Adsorption–desorption dynamics of a lattice gas with excluded distances

Each site of an infinite chain is empty (0) or holds a particle (1). There may be no pair of particles at distance 2. A configuration's weight has a factor 2 for each pair of particles at distance 1. A particle leaves at rate 1, and an empty site fills at the rate new weight/old weight. Bound the generator's gap Δ in equilibrium.

All bounds are rounded outwards (lower ones down, upper ones up). The percentage width comes from the printed bounds, as does the percentage after “at least”, which is rounded down.

Minus the generator is H = Σhᵢ, where hᵢ flips site i (the dot), and is a projector times the sum g of its two rates:
context | 0 → 1 | 1 → 0 | g
00·00 | 1 | 1 | 2
00·10 01·00 | 2 | 1 | 3
Elsewhere its value is forced.
The moves connect all fillings of 3 or more sites, so only constants are invariant.

Path coupling gives Δ ≥ κ if a one-site difference between two copies always heals faster, by κ, than it spreads. It spreads to a neighbour at the difference of that neighbour's two flip rates. The worst contexts, one for each net rate:
context | healing rate | spreading rates at offsets −2,−1,1,2 | net
0000·1001 | 3 | 1, 0, 0, 0 | 2
0001·0001 | 3 | 2, 0, 0, 0 | 1
0000·0011 | 2 | 1, 1, 0, 0 | 0
0000·0001 | 2 | 1, 1, 1, 0 | −1
0000·0000 | 2 | 1, 1, 1, 1 | −2
So it fails.

On 2 free sites (in parentheses) between fixed ones, the nonzero blocks of H are
00(00,01,10,11)00: [[2,−1,−1,0], [−1,3,0,−2], [−1,0,3,−2], [0,−1,−1,2]], eigenvalues 0, 2, 3, 5
00(00,10)01 (and 1 more with this spectrum): [[1,−1], [−1,1]], eigenvalues 0, 2
00(00,01)10 (and 3 more with this spectrum): [[2,−2], [−1,1]], eigenvalues 0, 3

On 3 free sites, the nonzero blocks of H are
00(000,001,010,011,100,110)00: [[3,−1,−1,0,−1,0], [−1,3,0,−2,0,0], [−1,0,5,−2,0,−2], [0,−1,−1,2,0,0], [−1,0,0,0,3,−2], [0,0,−1,0,−1,2]], characteristic polynomial x(x − 1)(x − 4)²(x² − 9x + 16), eigenvalues 0, 1, (9 − √17)/2, 4 (×2), (9 + √17)/2
00(000,010,100,110)01 (and 1 more with this spectrum): [[2,−1,−1,0], [−1,3,0,−2], [−1,0,3,−2], [0,−1,−1,2]], eigenvalues 0, 2, 3, 5
00(000,001,100)10 (and 1 more with this spectrum): [[3,−2,−1], [−1,1,0], [−1,0,1]], eigenvalues 0, 1, 4
00(000,100)11 (and 2 more with this spectrum): [[1,−1], [−1,1]], eigenvalues 0, 2
01(000,100)01 (and 3 more with this spectrum): [[2,−2], [−1,1]], eigenvalues 0, 3
01(000,001,100)10: [[4,−2,−2], [−1,1,0], [−1,0,1]], eigenvalues 0, 1, 5

A short certificate, checked exactly, is M = 0.2{h₁,h₂} + 0.3{h₂,h₃} + 0.3{h₃,h₄} + 0.2{h₄,h₅} + 0.5{h₁,h₃} + 0.5{h₃,h₅} + 0.5{h₁,h₄} + 0.5{h₂,h₅} + {h₁,h₅} + ΣᵢΣ_P aᵢ(P) g(P) Pᵢ ≥ 0, where h = Σg(P) P, with one projector P for each context:
context | g | a₁, a₂, a₃, a₄, a₅ | g − Σa
00·00 | 2 | 0.4, 0.2, 0.7, 0.19, 0.35 | 0.16
00·10 | 3 | 0.7, 0, 1.47, −0.05, 0.72 | 0.16
01·00 | 3 | 0.72, −0.05, 1.45, 0, 0.72 | 0.16
The anticommutators have total weight 1 at each distance up to 4, as in H², and farther terms commute and have products ≥ 0. So the translates of M add up to at most H² − 0.16H, and Δ ≥ 0.16.

The transfer matrix on 00, 01, 10, 11 is [[1,1,0,0], [0,0,1,2], [1,0,0,0], [0,0,1,0]]. From x⁴ − x³ − x − 2 = 0 its top eigenvalue is 1.725, with left vector (1, 0.5796, 0.7253, 0.6719) and right (1, 0.7253, 0.5796, 0.3359). Unrounded, these give P(000) = 0.280, P(001) = 0.203, P(010) = 0.0942, P(011) = 0.109, P(100) = 0.203, P(110) = 0.109, which add up to 1 before rounding.

Upper bounds. A test function Σₓe^(ikx)uₓ gives Δ ≤ f/S, its Dirichlet form over its variance, per site. Below, [w] is 1 where the string w occurs and 0 elsewhere. For u = [0] at k = π/2, f sums probability × rate × |change|² over one direction of each move that contributes: (1→0) 0.3127 × 1 × 1. S is the Fourier sum of the covariances at all distances, and both come from unrounded values. The best few distinct bounds from each length of string, with k the best multiple of π/2 or π/3 for each u:
u | mean | covariance at distance 0, 1, … | k | S | f | Δ ≤
[0] | 0.687 | 0.215, 0.0115, −0.0978 | π/2 | 0.5655 | 0.3127 | 0.553
[00] | 0.484 | 0.250, 0.0463, −0.0716 | π/2 | 0.5184 | 0.4069 | 0.785
[01] | 0.203 | 0.162, −0.0414, −0.0414 | π/2 | 0.3393 | 0.3127 | 0.922
[001] | 0.203 | 0.162, −0.0414, −0.0414 | π/2 | 0.3393 | 0.3127 | 0.922
[011] | 0.109 | 0.0973, −0.0119, −0.0119 | π/2 | 0.160 | 0.218 | 1.37
[1001] | 0.0855 | 0.0782, −0.00731, −0.00731, 0.00934 | π/2 | 0.134 | 0.171 | 1.28
Optimizing u on 3, 4, 5, 7, 9 sites (2, 3, 6, 15, 40 parameters, 0.07 s) gives Δ ≤ 0.541, 0.538, 0.4876, 0.48689, 0.48685 at k = 23π/48.

Lower bounds. Let εₘ be the least nonzero level of m consecutive terms with the worst fixed boundary. Terms more than 2 apart commute, so their products are ≥ 0, and ‖h‖ ≤ 3. Squaring the block and adding its translates, as Knabe did, then gives Δ ≥ (mεₘ − 2² × 3)/(m − 2), which no length below makes positive. More flexibly, a semidefinite program makes Σᵢⱼhᵢhⱼ/(m − |i − j|) − γΣhᵢ/m + Y⊗1 − 1⊗Y ≥ 0 on the block, where Y acts on the excited states of m − 1 terms, within each class of strings that they connect. Over all translates Y cancels and only distant products are missing, so H² ≥ γH and Δ ≥ γ.
m | largest matrix | εₘ ≥ | that boundary | unknowns in Y | γ | seconds
3 | 6 | 1 | 00…00 | 12 | fails (≈ −0.71) | 0.03
4 | 9 | 0.8751 | 00…00 | 43 | fails (≈ −0.60) | 0.03
5 | 15 | 0.7859 | 00…00 | 130 | 0.330 | 0.1
6 | 25 | 0.7278 | 00…00 | 371 | 0.353 | 0.2
7 | 40 | 0.6966 | 00…00 | 1020 | 0.4796 | 0.6
8 | 64 | 0.6549 | 00…00 | 2754 | 0.4851 | 5
9 | 104 | 0.6408 | 00…00 | 7344 | 0.48591 | 64

What mattered at m = 7. Each version of that inequality is limited by a worst block state (uncertified), whose products at distance 0, 1, … add up to about the best γ, in units of its energy. With Y = 0 it has 16, ≈0, 34, <1, 34, ≈0, 16% of its energy on successive terms, whereas Y forces equal shares.
version | % of its energy in the leading contexts | products by distance | γ
Y = 0 | 00·10: 38, 01·00: 38, 00·00: 24 | 2.7593, −0.0373, −2.9297, 0.0269, 0.2075, ≈0, ≈0 | 0.0266
no products beyond distance 2 | 00·10: 34, 01·00: 34, 00·00: 32 | 2.681, −0.041, −2.717 | none
full | 00·00: 34, 00·10: 33, 01·00: 33 | 2.655, −0.053, −2.338, 0.020, 0.195, 0.001, 0.0003 | 0.4796

So 0.48591 ≤ Δ ≤ 0.48685, a width of 0.19% of the upper bound. The level ε₉ exceeds Δ by at least 31%.